Weighted cluster bounds for the ionic Hubbard model on a two-dimensional net with triangles, four-rings and five sites per cell at n = 3/2

Spin-½ electrons move on an infinite two-dimensional lattice with sites A, B, C, D and E in each cell. Each cell's bonds, with the far end's cell offset in brackets, are of three types:
  α: A–C, A–D, C–E, D–E
  β: B–C, D–B(1,0), C–B(0,1), D–B(1,1)
  γ: C–D
Coordination numbers are 2 for A and E, 4 for B, and 5 for C and D.

  H = −Σ_bonds t T_ij + Σ_sites [U d_i + ε n_i],

with T_ij = Σ_σ (c†_iσ c_jσ + h.c.), n_i = n_i↑ + n_i↓ and d_i = n_i↑ n_i↓. Here t = 1 and U = 1; ε = −1 on A and E; ε = 1 on B, C and D. There are n = 3/2 electrons per site, or 15/2 per cell, and e is the ground-state energy per site. How well do clusters of 2 to 9 sites, and stars, bound e from below?

Bounds are rounded outwards (lower ones down, upper ones up), and levels are rounded down unless marked “about”. Unless stated otherwise, gaps and percentages come from the printed numbers.

Single bonds. Sharing each site's terms equally among its bonds writes H − μ Σ n_i, with μ = 4.4, as a sum of two-site operators h.
  α, 4 per cell (1 = A, 2 = C): h = −T_12 + 0.5 d_1 + 0.2 d_2 − 2.7 n_1 − 0.68 n_2. With N = 0 to 4 electrons the lowest levels are 0, −3.1114, −5.8690, −6.0390 and −6.06.
  β, 4 per cell (1 = B, 2 = C): h = −T_12 + 0.25 d_1 + 0.2 d_2 − 0.85 n_1 − 0.68 n_2. The levels are 0, −1.7687, −3.4254, −2.07 − 0.02√2509 ≥ −3.0718 and −2.61.
  γ, 1 per cell (1 = C, 2 = D): h = −T_12 + 0.2(d_1 + d_2) − 0.68(n_1 + n_2). The levels are 0, −1.68, −1.26 − 0.1√401 ≥ −3.2625, −2.84 and −2.32.
A cell has ⟨Σ n_i⟩ = 7.5, so e ≥ [4 × (−6.06) + 4 × (−3.4254) − 3.2625 + 4.4 × 7.5]/5 ≥ −1.6409.

Stars. Give each site its own terms, with μ = 2.2, and half of each of its bonds. Its neighbours then enter through a single orbital 2, with hopping ½√(Σt²).
  A and E: Σt² = 2 × 1², so h = −√0.5 T_12 + d_1 − 3.2 n_1, with lowest levels 0, −1.6 − 0.3√34 ≥ −3.3493, −5.8102, −4.3 − 0.3√19 ≥ −5.6077 and −5.4 for N = 0 to 4.
  B: Σt² = 4 × 1², so h = −T_12 + d_1 − 1.2 n_1, with lowest levels 0, −0.6 − 0.2√34 ≥ −1.7662, −3.0592, −1.3 − 0.1√101 ≥ −2.3050 and −1.4 for N = 0 to 4.
  C and D: Σt² = 5 × 1², so h = −√1.25 T_12 + d_1 − 1.2 n_1, with lowest levels 0, −0.6 − 0.1√161 ≥ −1.8689, −3.2862, −1.3 − 0.3√14 ≥ −2.4225 and −1.4 for N = 0 to 4.
So e ≥ [2 × (−5.8102) − 3.0592 + 2 × (−3.2862) + 2.2 × 7.5]/5 = −0.9504.

Upper bounds come from trial states. Uncorrelated sites, filled at random so as to minimize just the on-site terms, have energy 0.4. A Hartree–Fock state with no appreciable local spins and about equal densities on equivalent sites gives e ≤ −0.4696. Separate strips holding 8/9 of the bonds, in matrix-product states of bond dimension 50, give e ≤ −0.3921. A gap is the distance from a lower bound to −0.4696, relative to the energy 0.4 + 0.4696 = 0.8696 gained over the uncorrelated sites.

Anderson's clusters. Averaging a ground state over the lattice's symmetries keeps its energy and gives equivalent terms equal means. The equivalent sites are A ~ E and C ~ D. So if a cluster operator h has the same total coefficient, for each type of term, as one cell of H − μ Σ n_i, then 5e − 7.5μ = ⟨h⟩, which is at least the lowest level λ of h over all sectors of particle number and Sᶻ. Each bound has its own best μ, and a cluster's means refer to a mixture of the lowest states of h with the right density. Several clusters (I, II, …) may share h, and then their λ add. In equal sharing, each of them counts once for every symmetric copy that it has per cell. The table gives the lower bound on e when each total is shared equally, and when the shares are optimized. Sites are named by position, so B10 is site B of cell (1,0).
row | sites | shape | bonds | largest sector | equal weights | optimized | gap | seconds
(a) | A00 C00 D00; A00 B00 C00 | triangle; path | 2α 1γ; 1α 1β | 9 | −1.3577 | −1.1866 | 82% | 0.2
(b) | A00 C00 D00; D00 B10 C10 | triangle; path | 2α 1γ; 2β | 9 | −1.0360 | −0.9556 | 56% | 0.1
(c) | A00 B00 C00 D00 | triangle, one dangling site | 2α 1β 1γ | 36 | −1.2887 | −1.1076 | 73% | <0.1
(d) | A00 B00 C00 D00 E00 | two triangles, one dangling site | 4α 1β 1γ | 100 | −1.2712 | −1.1069 | 73% | 0.1
(e) | A00 B00 C00 D00 E00 B01 | two triangles, two dangling sites | 4α 2β 1γ | 400 | −0.9218 | −0.8738 | 46% | 0.3
(f) | A00 C00 D00 E00 B10 C10 B11 | two triangles, 4-ring | 4α 4β 1γ | 1225 | −0.6727 | −0.6430 | 20% | 1
(g) | A00 B00 C00 D00 E00 B01 B10 | two triangles, three dangling sites | 4α 3β 1γ | 1225 | −0.9721 | −0.8720 | 46% | 0.9
(h) | A00 C00 D00 E00 B01 C01 D01 B11 | two triangles, 6-ring | 4α 4β 2γ | 4900 | −0.8928 | −0.8577 | 45% | 3
(i) | A00 B00 C00 D00 E00 B01 B10 B11 | two triangles, four dangling sites | 4α 4β 1γ | 4900 | −0.8698 | −0.8698 | 46% | 2
(j) | A00 B00 C00 D00 E00 B01 B10 C10 B11 | two triangles, 4-ring, two dangling sites | 4α 6β 1γ | 15876 | −0.7176 | −0.6347 | 19% | 29
With equal weights (c), (d), (g), (h), (i) and (j) each lose to some smaller cluster. Optimized, (f) with 7 sites beats every equal-weight row.

Number the sites as listed, from 1. Row (a) has bonds α 12 13, γ 23 in I and α 13, β 23 in II. Its optimized weights, at μ = 4.9, round to
  h on I = −4(T_12 + T_13)/2 − T_23 − 3.24 d_1 + 0.16(d_2 + d_3)/2 − 6.56 n_1 − 2.08(n_2 + n_3)/2.
  h on II = −4 T_23 + 5.24 d_1 + d_2 + 1.84 d_3 − 5.24 n_1 − 3.9 n_2 − 5.72 n_3.
With 0, 1, 2, … electrons the lowest levels are about 0.00, −7.92, −18.24, −19.32, −20.401, −20.400, −20.360 on I; 0.00, −8.91, −17.04, −22.283, −22.283, −22.280, −21.64 on II. The proved minima give e ≥ [−20.4007 − 22.2833 + 4.9 × 7.5]/5 = −1.1868. A separate certificate, not shown, has less rounded coefficients, and its own minima over all particle numbers give −1.1866.

Row (b) has bonds α 12 13, γ 23 in I and β 12 23 in II. Its optimized weights, at μ = 2.67, round to
  h on I = −4(T_12 + T_13)/2 − T_23 + 2 d_1 + 0.44(d_2 + d_3)/2 − 7.34 n_1 − 2.23(n_2 + n_3)/2.
  h on II = −4(T_12 + T_23)/2 + d_2 + 1.56(d_1 + d_3)/2 − 1.67 n_2 − 1.11(n_1 + n_3)/2.
The levels are about 0.00, −8.58, −15.86, −16.41, −16.809, −16.805, −16.70 on I; 0.00, −4.00, −7.60, −7.994, −7.997, −5.64, −3.00 on II. The proved minima give e ≥ [−16.8088 − 7.9970 + 2.67 × 7.5]/5 ≥ −0.9562. A separate certificate with less rounded coefficients gives −0.9556.

Row (e) has bonds α 13 14 35 45, β 23 36, γ 34. Its optimized weights, at μ = 2.48, round to
  h = −2.53(T_13 + T_35)/2 − 1.47(T_14 + T_45)/2 − 4(T_23 + T_36)/2 − T_34 + 2(d_1 + d_5)/2 + (d_2 + d_6)/2 + 2.01 d_3 − 0.01 d_4 − 6.96(n_1 + n_5)/2 − 1.48(n_2 + n_6)/2 − 2.55 n_3 − 0.41 n_4.
The levels are about 0.00, −5.97, −11.51, −14.82, −17.66, −19.89, −22.00, −22.62, −22.975, −22.969, −22.961, −20.62, −17.80. The proved minimum gives e ≥ [−22.9749 + 2.48 × 7.5]/5 ≥ −0.8750. A separate certificate with less rounded coefficients gives −0.8738.

Row (f) has bonds α 12 13 24 34, β 35 37 56 67, γ 23. In its certificate, at μ = 2.38, h is the sum over rows of the coefficient times the average of the operators.
operators | equal share | mean at equal shares (uncertified) | optimized coefficient, rounded
T_ij on α bonds, total −4:
  T_12, T_24 | 1/2 | 0.46 | −1.8
  T_13, T_34 | 1/2 | 0.01 | −2.2
T_ij on β bonds, total −4:
  T_35, T_37 | 1/2 | 0.92 | −2.29
  T_56, T_67 | 1/2 | 0.99 | −1.71
d_i on C and D, total 2:
  d_2 | 1/3 | 0.10 | −0.11
  d_3 | 1/3 | 0.30 | 1.72
  d_6 | 1/3 | 0.42 | 0.39
n_i on C and D, total −2.76:
  n_2 | 1/3 | 0.75 | −0.68
  n_3 | 1/3 | 1.13 | −1.69
  n_6 | 1/3 | 1.33 | −0.39
The terms that leave no choice add −T_23 + 2(d_1 + d_4)/2 + (d_5 + d_7)/2 − 6.76(n_1 + n_4)/2 − 1.38(n_5 + n_7)/2.
The levels are about 0.00, −5.09, −9.93, −13.06, −15.68, −17.82, −19.88, −20.44, −20.74, −20.97, −21.065, −21.065, −20.91, −19.00, −16.80. The proved minimum gives e ≥ [−21.0650 + 2.38 × 7.5]/5 = −0.6430. Equal weights let ⟨n_6⟩ exceed ⟨n_2⟩ by 0.58, and the optimum brings both to about 1.03.

Reweighting (f) gains 0.0297, or 15% of its gap at equal weights. By the unrounded bounds of separate runs, reweighting only d_i gives 58% of that gain, only n_i gives 53% and only T_ij gives 39%. Reweighting all but d_i gives 75%, all but n_i gives 72% and all but T_ij gives 66%.

The gap 0.1734 of (f) splits among the terms of H by the difference of their uncertified means:
term | coefficient per site | mean in the bound | in the best trial state | part of the gap
T_ij on α bonds | −0.8 | 0.1677 | 0.1860 | −0.0146
T_ij on β bonds | −0.8 | 0.9597 | 0.8193 | 0.1123
T_ij on γ bonds | −0.2 | 1.3353 | 1.0218 | 0.0627
d_i on A and E | 0.4 | 0.9527 | 0.9478 | −0.0020
d_i on B | 0.2 | 0.5769 | 0.4293 | −0.0295
d_i on C and D | 0.4 | 0.2281 | 0.3293 | 0.0405
n_i on A and E | −0.4 | 1.9522 | 1.9471 | 0.0020
n_i on B | 0.2 | 1.5307 | 1.3105 | −0.0440
n_i on C and D | 0.4 | 1.0325 | 1.1477 | 0.0461
These approximate parts add up to 0.1735.

Result: −0.6347 ≤ e ≤ −0.4696, a gap of 19%. The lower bound comes from row (j), by a separate certificate that is not shown.